Sharing out the kinetic energy in H₇⁶⁺ as a piece of the face-centred cubic lattice

Nuclei 1–7, each of charge 1, are fixed at (0,0,0), (0,0,2), (0,1,1), (1,0,1), (1,1,2), (1,2,1) and (2,1,1), in units of 1.2/√2. An electron in ℝ³, at distances r₁, …, r₇ from them, has H = −½Δ − 1/r₁ − … − 1/r₇ in atomic units. How well do fragments of fewer than 7 nuclei bound its ground energy E from below?

Bounds are rounded outwards (lower ones down, upper ones up). Gaps, and the percentages of them closed, come from the printed bounds.

The point group Cs makes the sites within {3,4} and {6,7} equivalent. The distances are
site | to 1 | to 2 | to 3 | to 4 | to 5 | to 6 | to 7
1 | 0 | 1.70 | 1.2 | 1.2 | 2.08 | 2.08 | 2.08
2 | 1.70 | 0 | 1.2 | 1.2 | 1.2 | 2.08 | 2.08
3 | 1.2 | 1.2 | 0 | 1.2 | 1.2 | 1.2 | 1.70
5 | 2.08 | 1.2 | 1.2 | 1.2 | 0 | 1.2 | 1.2
6 | 2.08 | 2.08 | 1.2 | 1.70 | 1.2 | 0 | 1.2

If H is an average of Hamiltonians with charges on fewer sites, E is at least the average of their ground energies, since H's ground state is a trial state for each of these fragments. If each fragment's weight is shared among its images under Cs, it's enough to match the total charges 1 on {1}, 1 on {2}, 2 on {3,4}, 1 on {5} and 2 on {6,7}. Single atoms do best with charge 7 each and the weights 1/7, 1/7, 2/7, 1/7 and 2/7, which gives E ≥ −24.5. For more sites, a search with linear programs picks weights, and charges in steps of 0.5. Beyond pairs it skips some sets of sites, favouring the most spread out. Pairs are certified in spheroidal coordinates, larger fragments by Birman–Schwinger.

With nearest-neighbour pairs:
−½Δ − 3.5/r₁ − 3.5/r₃ (sites 1.2 apart) ≥ −9.55, weight 2/7
−½Δ − 3.5/r₂ − 3.5/r₅ (sites 1.2 apart) ≥ −9.55, weight 2/7
−½Δ − 3.5/r₃ − 3.5/r₄ (sites 1.2 apart) ≥ −9.55, weight 1/7
−½Δ − 3.5/r₆ − 3.5/r₇ (sites 1.2 apart) ≥ −9.55, weight 2/7
The charges add up: (2/7)(3.5) = 1 on {1}; (2/7)(3.5) = 1 on {2}; (2/7)(3.5) + (1/7)(7) = 2 on {3,4}; (2/7)(3.5) = 1 on {5}; (2/7)(7) = 2 on {6,7}. So E ≥ −(2/7)(9.55) − (2/7)(9.55) − (1/7)(9.55) − (2/7)(9.55) ≥ −9.55.

With all pairs:
−½Δ − 3.5/r₁ − 3.5/r₅ (sites 2.08 apart) ≥ −7.87, weight 2/7
−½Δ − 3.5/r₂ − 3.5/r₆ (sites 2.08 apart) ≥ −7.87, weight 2/7
−½Δ − 3.5/r₃ − 3.5/r₄ (sites 1.2 apart) ≥ −9.55, weight 1/7
−½Δ − 3.5/r₃ − 3.5/r₇ (sites 1.70 apart) ≥ −8.35, weight 2/7
The charges add up: (2/7)(3.5) = 1 on {1}; (2/7)(3.5) = 1 on {2}; (1/7)(7) + (2/7)(3.5) = 2 on {3,4}; (2/7)(3.5) = 1 on {5}; (2/7)(3.5) + (2/7)(3.5) = 2 on {6,7}. So E ≥ −(2/7)(7.87) − (2/7)(7.87) − (1/7)(9.55) − (2/7)(8.35) ≥ −8.25.

With triples:
−½Δ − 2/r₁ − 2/r₃ − 2.5/r₅ (sites 1.2, 2.08, 1.2 apart) ≥ −6.23, weight 11/61
−½Δ − 2.5/r₁ − 2/r₃ − 2.5/r₅ ≥ −6.69, weight 12/305
−½Δ − 3/r₁ − 2.5/r₅ − 2.5/r₆ (sites 2.08, 2.08, 1.2 apart) ≥ −7.24, weight 11/61
−½Δ − 2/r₂ − 2/r₃ − 2.5/r₇ (sites 1.2, 2.08, 1.70 apart) ≥ −5.64, weight 23/61
−½Δ − 2.5/r₂ − 2.5/r₃ − 3/r₇ ≥ −7.53, weight 6/61
−½Δ − 2/r₃ − 2.5/r₄ − 2.5/r₆ (sites 1.2, 1.2, 1.70 apart) ≥ −6.97, weight 38/305
The charges add up: (11/61)(2) + (12/305)(2.5) + (11/61)(3) = 1 on {1}; (23/61)(2) + (6/61)(2.5) = 1 on {2}; (11/61)(2) + (12/305)(2) + (23/61)(2) + (6/61)(2.5) + (38/305)(4.5) = 2 on {3,4}; (11/61)(2.5) + (12/305)(2.5) + (11/61)(2.5) = 1 on {5}; (11/61)(2.5) + (23/61)(2.5) + (6/61)(3) + (38/305)(2.5) = 2 on {6,7}. So E ≥ −(11/61)(6.23) − (12/305)(6.69) − (11/61)(7.24) − (23/61)(5.64) − (6/61)(7.53) − (38/305)(6.97) ≥ −6.43.

With quadruples:
−½Δ − 2.5/r₁ − 2/r₂ − 2/r₅ − 2/r₆ (sites 1.70, 2.08, 2.08, 1.2, 2.08, 1.2 apart) ≥ −7.00, weight 3/26
−½Δ − 1.5/r₁ − 1.5/r₃ − 1.5/r₅ − 1.5/r₇ (sites 1.2, 2.08, 2.08, 1.2, 1.70, 1.2 apart) ≥ −4.84, weight 2/13
−½Δ − 1.5/r₁ − 2/r₃ − 2/r₅ − 2/r₇ ≥ −6.67, weight 3/26
−½Δ − 2/r₁ − 1.5/r₃ − 2/r₅ − 2/r₇ ≥ −6.40, weight 2/13
−½Δ − 1.5/r₂ − 1/r₃ − 1.5/r₄ − 2/r₆ (sites 1.2, 1.2, 2.08, 1.2, 1.2, 1.70 apart) ≥ −4.99, weight 4/13
−½Δ − 2/r₂ − 1.5/r₃ − 2/r₄ − 2.5/r₆ ≥ −7.27, weight 2/13
The charges add up: (3/26)(2.5) + (2/13)(1.5) + (3/26)(1.5) + (2/13)(2) = 1 on {1}; (3/26)(2) + (4/13)(1.5) + (2/13)(2) = 1 on {2}; (2/13)(1.5) + (3/26)(2) + (2/13)(1.5) + (4/13)(2.5) + (2/13)(3.5) = 2 on {3,4}; (3/26)(2) + (2/13)(1.5) + (3/26)(2) + (2/13)(2) = 1 on {5}; (3/26)(2) + (2/13)(1.5) + (3/26)(2) + (2/13)(2) + (4/13)(2) + (2/13)(2.5) = 2 on {6,7}. So E ≥ −(3/26)(7.00) − (2/13)(4.84) − (3/26)(6.67) − (2/13)(6.40) − (4/13)(4.99) − (2/13)(7.27) ≥ −5.97.

All 7 nuclei together, with 9 Sturmian shells each, give −5.5583 ≤ E ≤ −5.5507 in 1.1 s. Gaps are measured from −5.5507.
fragments | site sets tried | lower | gap/(−E) | previous gap closed | added time
atoms | 5 | −24.5 | 341% | – | –
nearest-neighbour pairs | 8 | −9.55 | 72% | 79% | 90 ms
all pairs | 13 | −8.25 | 49% | 33% | 0.2 s
triples | 12 | −6.43 | 16% | 67% | 15 s
quadruples | 10 | −5.97 | 7.6% | 52% | 22 s

By weight, the chosen pairs are 1.85 apart, against 1.48 over all 21 pairs. Searching again without one pair and its equivalents takes −8.25 to −8.59 for {3,7}, −8.56 for {1,5}, −8.46 for {2,6} and −8.32 for {3,4}. The pair bound lets each fragment choose its own state, with these uncertified moments:
state | ⟨−½Δ⟩ | ⟨1/r⟩ at 1 | ⟨1/r⟩ at 2 | ⟨1/r⟩ at 3,4 | ⟨1/r⟩ at 5 | ⟨1/r⟩ at 6,7
{1,5}, charges 3.5, 3.5 | 5.87 | 1.96 | – | – | 1.96 | –
{2,6}, charges 3.5, 3.5 | 5.87 | – | 1.96 | – | – | 1.96
{3,4}, charges 3.5, 3.5 | 5.35 | – | – | 2.13 | – | –
{3,7}, charges 3.5, 3.5 | 5.61 | – | – | 1.99 | – | 1.99
all 7 | 1.3 | 0.744 | 0.899 | 1.18 | 1.14 | 0.864
On average they pay 5.72 of kinetic energy for 14.0 of attraction, where the real state pays 1.3 for 6.9.

The nuclei repel by at least 15.00, so the −9.55 from nearest-neighbour pairs, unlike the atoms' bound, puts this geometry above −0.5, the energy of hydrogen and 6 distant bare nuclei.